Anticommuting sets for ten Majorana fermions with nine couplings

The γᵢ are Hermitian, with γᵢγⱼ + γⱼγᵢ = 2δᵢⱼ, and act on 32 states, of both fermion parities. A string is a Hermitian product such as iγ₁γ₂, and squares to 1. Enclose the lowest eigenvalue E₀ of
  (a) H = −iγ₃γ₁₀ − γ₁γ₂γ₃γ₈ − γ₁γ₅γ₆γ₉ − γ₂γ₄γ₅γ₁₀ − γ₂γ₅γ₆γ₈ + γ₃γ₅γ₆γ₁₀ + γ₃γ₅γ₈γ₁₀ − γ₃γ₆γ₇γ₁₀ + γ₄γ₆γ₈γ₉
  (b) H = −2iγ₃γ₁₀ + 2γ₁γ₂γ₃γ₈ + 2γ₁γ₅γ₆γ₉ − 2γ₂γ₄γ₅γ₁₀ + 3γ₂γ₅γ₆γ₈ + 3γ₃γ₅γ₆γ₁₀ + 2γ₃γ₅γ₈γ₁₀ + 3γ₃γ₆γ₇γ₁₀ − 3γ₄γ₆γ₈γ₉

Bounds are rounded outwards (lower ones down, upper ones up). Percentages come from the rounded numbers as printed.

(a) Giving each term its own lowest eigenvalue, E₀ ≥ −9. These terms anticommute:
  iγ₃γ₁₀ with γ₁γ₂γ₃γ₈, γ₂γ₄γ₅γ₁₀
  γ₁γ₂γ₃γ₈ with γ₁γ₅γ₆γ₉, γ₂γ₄γ₅γ₁₀, γ₃γ₅γ₆γ₁₀, γ₃γ₆γ₇γ₁₀, γ₄γ₆γ₈γ₉
  γ₁γ₅γ₆γ₉ with γ₂γ₄γ₅γ₁₀, γ₃γ₅γ₈γ₁₀, γ₃γ₆γ₇γ₁₀
  γ₂γ₄γ₅γ₁₀ with γ₃γ₆γ₇γ₁₀, γ₄γ₆γ₈γ₉
  γ₂γ₅γ₆γ₈ with γ₃γ₆γ₇γ₁₀
  γ₃γ₅γ₆γ₁₀ with γ₃γ₅γ₈γ₁₀, γ₃γ₆γ₇γ₁₀, γ₄γ₆γ₈γ₉
  γ₃γ₅γ₈γ₁₀ with γ₄γ₆γ₈γ₉
  γ₃γ₆γ₇γ₁₀ with γ₄γ₆γ₈γ₉
A sum Σ aP of mutually anticommuting strings squares to Σ a², so it is at least −√(Σ a²). Splitting the terms into such groups,
  −γ₁γ₂γ₃γ₈ − γ₁γ₅γ₆γ₉ − γ₂γ₄γ₅γ₁₀ − γ₃γ₆γ₇γ₁₀ ≥ −√(1 + 1 + 1 + 1) = −2
  γ₄γ₆γ₈γ₉ + γ₃γ₅γ₆γ₁₀ + γ₃γ₅γ₈γ₁₀ ≥ −√(1 + 1 + 1) = −√3
  −γ₂γ₅γ₆γ₈ − iγ₃γ₁₀ ≥ −2 (term by term)
and E₀ ≥ −4 − √3 ≥ −5.7321.

Putting a = ⟨P⟩ gives Σ⟨P⟩² ≤ 1 on any such set. These inequalities can be added with weights, even where the sets overlap. The weighted sets
  4 × {iγ₃γ₁₀, γ₁γ₂γ₃γ₈, γ₂γ₄γ₅γ₁₀}
  5 × {γ₁γ₂γ₃γ₈, γ₁γ₅γ₆γ₉, γ₂γ₄γ₅γ₁₀, γ₃γ₆γ₇γ₁₀}
  4 × {γ₂γ₅γ₆γ₈, γ₃γ₆γ₇γ₁₀}
  6 × {γ₃γ₅γ₆γ₁₀, γ₃γ₅γ₈γ₁₀, γ₄γ₆γ₈γ₉}
add up to 4⟨iγ₃γ₁₀⟩² + 9⟨γ₁γ₂γ₃γ₈⟩² + 5⟨γ₁γ₅γ₆γ₉⟩² + 9⟨γ₂γ₄γ₅γ₁₀⟩² + 4⟨γ₂γ₅γ₆γ₈⟩² + 6⟨γ₃γ₅γ₆γ₁₀⟩² + 6⟨γ₃γ₅γ₈γ₁₀⟩² + 9⟨γ₃γ₆γ₇γ₁₀⟩² + 6⟨γ₄γ₆γ₈γ₉⟩² ≤ 19. By Cauchy–Schwarz, with each squared coupling divided by its coefficient in that sum,
  ⟨H⟩² ≤ 19·(1/4 + 1/9 + 1/5 + 1/9 + 1/4 + 1/6 + 1/6 + 1/9 + 1/6) = 437/15,
so E₀ ≥ −5.3976.

For an upper bound, start from the uniform mixture with iγ₅γ₆ = iγ₃γ₁₀ = 1, iγ₂γ₈ = iγ₁γ₉ = −1. With c = cos θ and s = sin θ, U = exp(iθG/2) has U†PU = cP + i·sPG if P anticommutes with G. Apply U in turn for
  G = iγ₃γ₄γ₅γ₈γ₉γ₁₀, c₁ = 21/29, s₁ = 20/29
  G = iγ₁γ₃γ₆γ₈γ₉γ₁₀, c₂ = 12/13, s₂ = −5/13
  G = γ₂γ₃γ₄γ₅, c₃ = 12/13, s₃ = −5/13
  G = iγ₂γ₃γ₅γ₇γ₈γ₁₀, c₄ = 24/25, s₄ = −7/25
Only products of the fixed strings have nonzero means in the starting state, so ⟨iγ₃γ₁₀⟩ = c₃ = 12/13, ⟨γ₁γ₂γ₃γ₈⟩ = 0, ⟨γ₁γ₅γ₆γ₉⟩ = c₂c₃c₄ = 3456/4225, ⟨γ₂γ₄γ₅γ₁₀⟩ = −s₃c₄ = 24/65, ⟨γ₂γ₅γ₆γ₈⟩ = c₄ = 24/25, ⟨γ₃γ₅γ₆γ₁₀⟩ = −c₁c₂c₄ = −6048/9425, ⟨γ₃γ₅γ₈γ₁₀⟩ = s₂ = −5/13, ⟨γ₃γ₆γ₇γ₁₀⟩ = −s₄ = 7/25, ⟨γ₄γ₆γ₈γ₉⟩ = −s₁c₂c₃c₄ = −13824/24505. This gives ⟨H⟩ = −12/13 − 3456/4225 − 24/65 − 24/25 − 6048/9425 − 5/13 − 7/25 − 13824/24505 ≤ −4.9407.

Hence −5.3976 ≤ E₀ ≤ −4.9407, a gap of 9.2% of the trial energy's depth below the spectrum's mean (at 0). Numerically (uncertified) E₀ ≈ −5.1627, so the lower bound has 51% of the slack.

(b) Term by term, E₀ ≥ −22. Grouping the terms,
  2γ₁γ₂γ₃γ₈ − 3γ₄γ₆γ₈γ₉ + 3γ₃γ₅γ₆γ₁₀ + 3γ₃γ₆γ₇γ₁₀ ≥ −√(4 + 9 + 9 + 9) = −√31
  2γ₁γ₅γ₆γ₉ + 2γ₃γ₅γ₈γ₁₀ ≥ −√(4 + 4) = −2√2
  −2iγ₃γ₁₀ − 2γ₂γ₄γ₅γ₁₀ ≥ −√(4 + 4) = −2√2
  3γ₂γ₅γ₆γ₈ ≥ −3
and E₀ ≥ −3 − 4√2 − √31 ≥ −14.2247.

The weighted sets
  4 × {iγ₃γ₁₀, γ₁γ₂γ₃γ₈, γ₂γ₄γ₅γ₁₀}
  5 × {γ₁γ₂γ₃γ₈, γ₁γ₅γ₆γ₉, γ₂γ₄γ₅γ₁₀, γ₃γ₆γ₇γ₁₀}
  2 × {γ₁γ₂γ₃γ₈, γ₃γ₅γ₆γ₁₀, γ₃γ₆γ₇γ₁₀, γ₄γ₆γ₈γ₉}
  6 × {γ₂γ₅γ₆γ₈, γ₃γ₆γ₇γ₁₀}
  7 × {γ₃γ₅γ₆γ₁₀, γ₃γ₅γ₈γ₁₀, γ₄γ₆γ₈γ₉}
add up to 4⟨iγ₃γ₁₀⟩² + 11⟨γ₁γ₂γ₃γ₈⟩² + 5⟨γ₁γ₅γ₆γ₉⟩² + 9⟨γ₂γ₄γ₅γ₁₀⟩² + 6⟨γ₂γ₅γ₆γ₈⟩² + 9⟨γ₃γ₅γ₆γ₁₀⟩² + 7⟨γ₃γ₅γ₈γ₁₀⟩² + 13⟨γ₃γ₆γ₇γ₁₀⟩² + 9⟨γ₄γ₆γ₈γ₉⟩² ≤ 24. By Cauchy–Schwarz,
  ⟨H⟩² ≤ 24·(4/4 + 4/11 + 4/5 + 4/9 + 9/6 + 9/9 + 4/7 + 9/13 + 9/9) = 2656508/15015,
so E₀ ≥ −13.3013.

For an upper bound, start from the uniform mixture with iγ₅γ₆ = iγ₂γ₈ = iγ₁γ₉ = iγ₃γ₁₀ = 1. Apply U in turn for
  G = iγ₃γ₄γ₅γ₈γ₉γ₁₀, c₁ = 21/29, s₁ = −20/29
  G = iγ₁γ₃γ₅γ₇γ₉γ₁₀, c₂ = 24/25, s₂ = −7/25
  G = iγ₁γ₂γ₄γ₆γ₉γ₁₀, c₃ = 24/25, s₃ = −7/25
  G = iγ₁γ₃γ₆γ₈γ₉γ₁₀, c₄ = 24/25, s₄ = 7/25
Then ⟨iγ₃γ₁₀⟩ = c₃ = 24/25, ⟨γ₁γ₂γ₃γ₈⟩ = 0, ⟨γ₁γ₅γ₆γ₉⟩ = −c₂c₃c₄ = −13824/15625, ⟨γ₂γ₄γ₅γ₁₀⟩ = −c₂s₃c₄ = 4032/15625, ⟨γ₂γ₅γ₆γ₈⟩ = −c₂ = −24/25, ⟨γ₃γ₅γ₆γ₁₀⟩ = −c₁c₂c₄ = −12096/18125, ⟨γ₃γ₅γ₈γ₁₀⟩ = −c₂c₃s₄ = −4032/15625, ⟨γ₃γ₆γ₇γ₁₀⟩ = s₂c₄ = −168/625, ⟨γ₄γ₆γ₈γ₉⟩ = −s₁c₂c₃c₄ = 55296/90625. This gives ⟨H⟩ = −2·(24/25) + 2·(−13824/15625) − 2·(4032/15625) + 3·(−24/25) + 3·(−12096/18125) + 2·(−4032/15625) + 3·(−168/625) − 3·(55296/90625) ≤ −12.2406.

Hence −13.3013 ≤ E₀ ≤ −12.2406, a gap of 8.7% of the trial energy's depth below the spectrum's mean (at 0). Numerically E₀ ≈ −12.7341, so the lower bound has 53% of the slack.